Three protons and four neutrons in the 0g9/2 shell with J = 0 and J = 1 pairing: bounds on the lowest I = 33/2, T = 1/2 level

Three protons and four neutrons occupy one j = 9/2 orbit, a finite basis of 20 states, as in the simplest model of ⁸⁷Tc on a ⁸⁰Zr core. In MeV,
H = −n₀ − 0.5 n₁,
where n_J counts the pairs of angular momentum J = 0, …, 9 (isospin 1 for even J, 0 for odd). Bound E, the lowest of the 14 levels with total spin I = 33/2 and isospin T = 1/2.

After allowing for any numerical error, bounds are rounded outwards (lower ones down, upper ones up). Gaps and percentages come from the printed numbers.

⟨H⟩ depends only on the mean n_J ≥ 0, so minimizing it under any conditions that every state obeys bounds E from below. There are 7·6/2 = 21 pairs, so E ≥ 21·(−1) = −21. Written as a sum over pairs, T² fixes Y = n₀ + n₂ + n₄ + n₆ + n₈ at T(T + 1)/2 + 3·7·5/8 = 27/2. Likewise I² fixes X = 2 n₁ + 6 n₂ + 12 n₃ + 20 n₄ + 30 n₅ + 42 n₆ + 56 n₇ + 72 n₈ + 90 n₉ at I(I + 1) + 7·5·j(j + 1) = 1155/4 + 3465/4 = 1155. These sum rules give −6.84, at n₀ = 41/6, n₈ = 20/3 and n₉ = 15/2.

The square of the rank-k multipole operator (k = 2, …, 9) can't be negative. Recoupled into pairs, it is G_k = 7 + 2 Σ R_k(J) n_J ≥ 0, with R_k(J) = −10(−1)^J{9/2 9/2 J; 9/2 9/2 k} (a 6j symbol). The isovector one (k ≥ 1) is G′_k = 21 + 2 (Σ_(J even) − 3 Σ_(J odd)) R_k(J) n_J ≥ 0. The SO(5) quasi-spin Casimir gives n₀ = [(7 − v)(19 − v)/4 + t(t + 1) − 3/4]/10 at seniority v and reduced isospin t. State counting allows (v, t) = (5, 3/2), (5, 1/2) and (7, 1/2), with n₀ = 1, 7/10 and 0, so n₀ ≤ 1.

Of these 18 inequalities the minimum violates seven. Each step imposes the violated one that raises the bound most. Only the closest runners-up are named, and bounds come from the unrounded minima.
1. Imposing n₀ ≤ 1 gives E ≥ −3.39, at n₀ = 1, n₁ = 105/22, n₈ = 25/2 and n₉ = 30/11. In its place, G₅ (which was −9.2) would give −3.96, G₃ (which was −8.8) would give −4.78 and G₇ (which was −6.9) would give −4.95.
2. G₃ = 7 − (6006 n₀ + 4550 n₁ + 2093 n₂ − 555 n₃ − 2429 n₄ − 2709 n₅ − 1120 n₆ + 1568 n₇ + 2940 n₈ − 1764 n₉)/3003 is −12.9 there. Imposing G₃ ≥ 0 gives E ≥ −2.33, at n₀ = 1, n₁ ≈ 2.65, n₆ ≈ 6.22, n₈ ≈ 6.28 and n₉ ≈ 4.85. In its place, G₅ (which was −4.5) would give −2.63, G′₄ (which was −7.0) would give −2.93 and G′₉ (which was −4.4) would give −2.94.
3. G′₂ = 21 + (66 n₀ − 174 n₁ + 43 n₂ − 69 n₃ + n₄ + 57 n₅ − 32 n₆ + 96 n₇ − 12 n₈ − 108 n₉)/33 is −15.2 there. Imposing G′₂ ≥ 0 gives E ≥ −1.86, at n₀ = 1, n₁ = 75/44, n₅ ≈ 2.41, n₆ ≈ 4.19, n₈ ≈ 8.31 and n₉ ≈ 3.39. In its place, G₅ (which was −1.2) would give −2.12.
4. G₅ = 7 − (858 n₀ + 338 n₁ − 247 n₂ − 387 n₃ − 17 n₄ + 339 n₅ + 104 n₆ − 376 n₇ + 204 n₈ − 36 n₉)/429 is −2.93 there. Imposing G₅ ≥ 0 gains nothing, but moves the minimum to n₀ = 1, n₁ = 75/44, n₅ ≈ 0.796, n₆ ≈ 5.76, n₇ ≈ 1.46, n₈ ≈ 6.74 and n₉ ≈ 3.54.
Now all 18 hold. The linear program's multipliers give a certificate, in which no term after the first is negative in this sector. Using Σ n_J = 21,
H = −163/88 + (1/8) n₂ + (13/56) n₃ + (17/22) (1 − n₀) + (13/160) G₃ + (1/32) G′₂ + (1/11) (Y − 27/2) + (1/330) (X − 1155) ≥ −163/88.
Leaving out one group at a time, the linear program falls to −2.66 without seniority, to −2.55 without the odd-rank G_k and to −2.12 without the G′_k, and can spare the even-rank G_k.

Trial states in this sector bound E from above. One of greatest G₂, with n_J ≈ 0.35, 0.38, 1.74, 0.55, 1.88, 0.75, 2.79, 1.45, 6.75, 4.37, gives E ≤ −0.53. The best I = 33/2, T = 1/2 vector in 54 determinants (20 ms), with n_J ≈ 0.97, 0.36, 0.53, 0.39, 1.76, 0.95, 3.33, 2.26, 6.92, 3.54, gives E ≤ −1.15. The best vector's excess of 0.71 MeV over −1.86 comes from the certificate's terms (multiplier times value in the unrounded state), led by (1/32)·11.9 for G′₂ (52%), (13/160)·1.86 for G₃ (21%), (13/56)·0.389 for n₃ (13%), (1/8)·0.527 for n₂ (9%) and (17/22)·0.0304 for (1 − n₀) (3%). The other 2% is rounding.

For O of the form a†a†a† (T1) or a†a†a (T2), the three-body terms of O†O + OO† ≥ 0 cancel, which leaves 49 matrix conditions on the n_J, of size ≤ 10. Another minimum of the linear program violates 15, above all T2 at rank 3/2 and isospin 1/2. With all 49, a minimum (uncertified) has n_J ≈ 1.00, 0.87, 0.89, 0.00, 1.47, 0.43, 3.93, 1.93, 6.22, 4.28.
conditions | E ≥ | gap | time
sum rules | −6.84 | 875% | <1 ms
linear program | −1.86 | 109% | 3 ms
+ T1 | −1.86 | 109% | 40 ms
+ T2 | −1.44 | 45% | 0.1 s
Gaps to the upper bound are shares of the 0.65 MeV of binding below −0.50, the mean energy of all T = 1/2 states. So −1.44 ≤ E ≤ −1.15 MeV, with the lower bound from the T2 row, whose own certificate isn't printed.

For 7 nucleons and I = 33/2, each isospin has its own value of Y, and so its own two lower bounds and upper bound:
T | levels | linear program | + T1, T2 | E ≤
1/2 | 14 | −1.86 | −1.44 | −1.15
3/2 | 7 | −1.49 | −1.05 | −0.81
5/2 | 1 | −0.88 | −0.40 | −0.19
This proves that T = 1/2 lies lowest, by at least 0.10 MeV.